The one-dimensional soft-Coulomb model of [He–Li–H]²⁺

Four electrons on a continuous line repel by w(r) = 1/√(r² + 1), in atomic units. Fixed nuclei of charges 2, 3 and 1 at x = −1.75, 0.25 and 1.75 attract each with v(x) = −2/√((x + 1.75)² + 1) − 3/√((x − 0.25)² + 1) − 1/√((x − 1.75)² + 1). E is the lowest singlet, and E′ the lowest triplet. Nuclear repulsion is not included.

Bounds, including those on v, orbital energies and Onsager's cost, are rounded outwards (lower ones down, upper ones up). Gaps and the percentage recovered come from the printed numbers.

Cutting the line at ±10 with Neumann conditions can only lower E, and v ≥ −0.617 outside. With one, two, three or four electrons out there, their repulsion dropped and the rest bounded as below, the energy is at least −9.121 − 0.617 = −9.738, −7.058 − 2 × 0.617 = −8.292, −3.899 − 3 × 0.617 = −5.750 or −4 × 0.617 = −2.468. So a lower bound for |x| < 10 holds on the whole line, up to −9.738.

At the nuclei, v(−1.75) = −2 − 3/√5 − 1/√13.25 = −3.616, v(0.25) = −2/√5 − 3 − 1/√3.25 = −4.449 and v(1.75) = −2/√13.25 − 3/√3.25 − 1 = −3.214. Inside the cuts, orbitals 1 to 4 have energies of at least −3.899, −3.128, −2.473, −1.870. Dropping w gives E ≥ −2 × 3.899 − 2 × 3.128 = −14.054.

Onsager: w is positive definite, so the four electrons with countercharges 1.4, 1.6 and 0.8 at −1.75, 0.25 and 1.75 have energy ≥ 0, self-terms included. In place of their repulsion, v becomes −0.6/√((x + 1.75)² + 1) − 1.4/√((x − 0.25)² + 1) − 0.2/√((x − 1.75)² + 1), at a cost of ½(4 + 1.4² + 1.6² + 0.8²)w(0) + 1.28w(1.5) + 2.24w(2) + 1.12w(3.5) ≤ 6.600. The new levels inside the cuts give E ≥ −2 × 1.411 − 2 × 0.907 − 6.600 = −11.236, recovering 82% of w's effect (about 3.44).

A preliminary trial state gives E ≤ −10.61. Bazley's inequality w ≥ P[P(w + c)⁻¹P]⁻¹P − c holds for any projection P and shift c > 0. If P keeps the orbital products with energy under the cutoff −10.61 + 6c, all others stay at or above −10.61, and a finite matrix gives the bound. Projected singly, the pairs in the orbitals (1,1,2,2), even or odd under exchange, would trade means for harmonic means:
pair | number | ⟨w⟩ | 1/⟨1/(w + 0.1)⟩ − 0.1
(1,1) even | 1 | 0.765 | 0.712
(1,2) odd | 3 | 0.616 − 0.107 ≈ 0.509 | 0.468
(1,2) even | 1 | 0.616 + 0.107 ≈ 0.723 | 0.659
(2,2) even | 1 | 0.611 | 0.508
First order is about −14.054 + 0.765 + 3 × 0.509 + 0.723 + 0.611 ≈ −10.428. The cutoff −10.01 keeps 68 singlets and gives −10.629. The best trial state's main configurations in the first eight orbitals have these uncertified weights.
orbitals | energy | in that matrix's lowest state | in the best trial state
(1,1,2,2) | −2 × 3.899 − 2 × 3.128 = −14.054 | 0.8568 | 0.8523
(1,1,2,4) | −2 × 3.899 − 3.128 − 1.870 = −12.796 | 0.0831 | 0.0854
(1,2,2,3) | −3.899 − 2 × 3.128 − 2.473 = −12.628 | 0.0456 | 0.0467
(1,1,3,3) | −2 × 3.899 − 2 × 2.473 = −12.744 | 0.0113 | 0.0117
(1,1,2,3) | −2 × 3.899 − 3.128 − 2.473 = −13.399 | 0.0013 | 0.0013
(1,1,4,4) | −2 × 3.899 − 2 × 1.870 = −11.538 | 0.0003 | 0.0004
(1,2,3,4) | −3.899 − 3.128 − 2.473 − 1.870 = −11.370 | 0.0003 | 0.0003
all others | – | 0.0013 | 0.0019

Rayleigh–Ritz with walls at ±10 gives upper bounds, and gaps are relative to w's effect, 3.44.
c | cutoff | Neumann states | lower | upper | gap | time
0.1 | −10.01 | 68 | −10.629 | −10.613 | 0.47% | 0.13 s
0.3 | −8.81 | 187 | −10.6209 | −10.6156 | 0.15% | 0.22 s
0.7 | −6.41 | 918 | −10.6173 | −10.6161 | 0.035% | 0.98 s
At the fixed cutoff −8.81, c = 0.015 gives −10.6240, c = 0.15 gives −10.6221, c = 0.3 gives −10.6209 and c = 0.33 gives only the omitted states' −8.81 − 6 × 0.33 = −10.79. Altogether −10.6173 ≤ E ≤ −10.6161.

The same method encloses the other state.
state | bound without w (inside the cuts) | main orbitals and weight | lower | upper | minus E
lowest triplet | −13.399 | (1,1,2,3), 84% | −10.2338 | −10.2325 | [0.3823, 0.3848]

Moving the three nuclei gives:
spacings | nuclear repulsion | that plus E | E′ − E
1, 0.5 | 3w(0.5) + 6w(1) + 2w(1.5) = 8.0353 | [−4.0684, −4.0665] | [0.5403, 0.5460]
1.5, 1 | 3w(1) + 6w(1.5) + 2w(2.5) = 6.1923 | [−5.1930, −5.1915] | [0.4893, 0.4939]
2, 1.5 | 3w(1.5) + 6w(2) + 2w(3.5) = 4.89682 | [−5.7205, −5.7192] | [0.3823, 0.3848]
2.5, 2 | 3w(2) + 6w(2.5) + 2w(4.5) = 4.0038 | [−5.9111, −5.9092] | [0.2646, 0.2715]
3.5, 3 | 3w(3) + 6w(3.5) + 2w(6.5) = 2.9011 | [−5.9613, −5.9572] | [0.1169, 0.1250]
The total falls at each step outwards.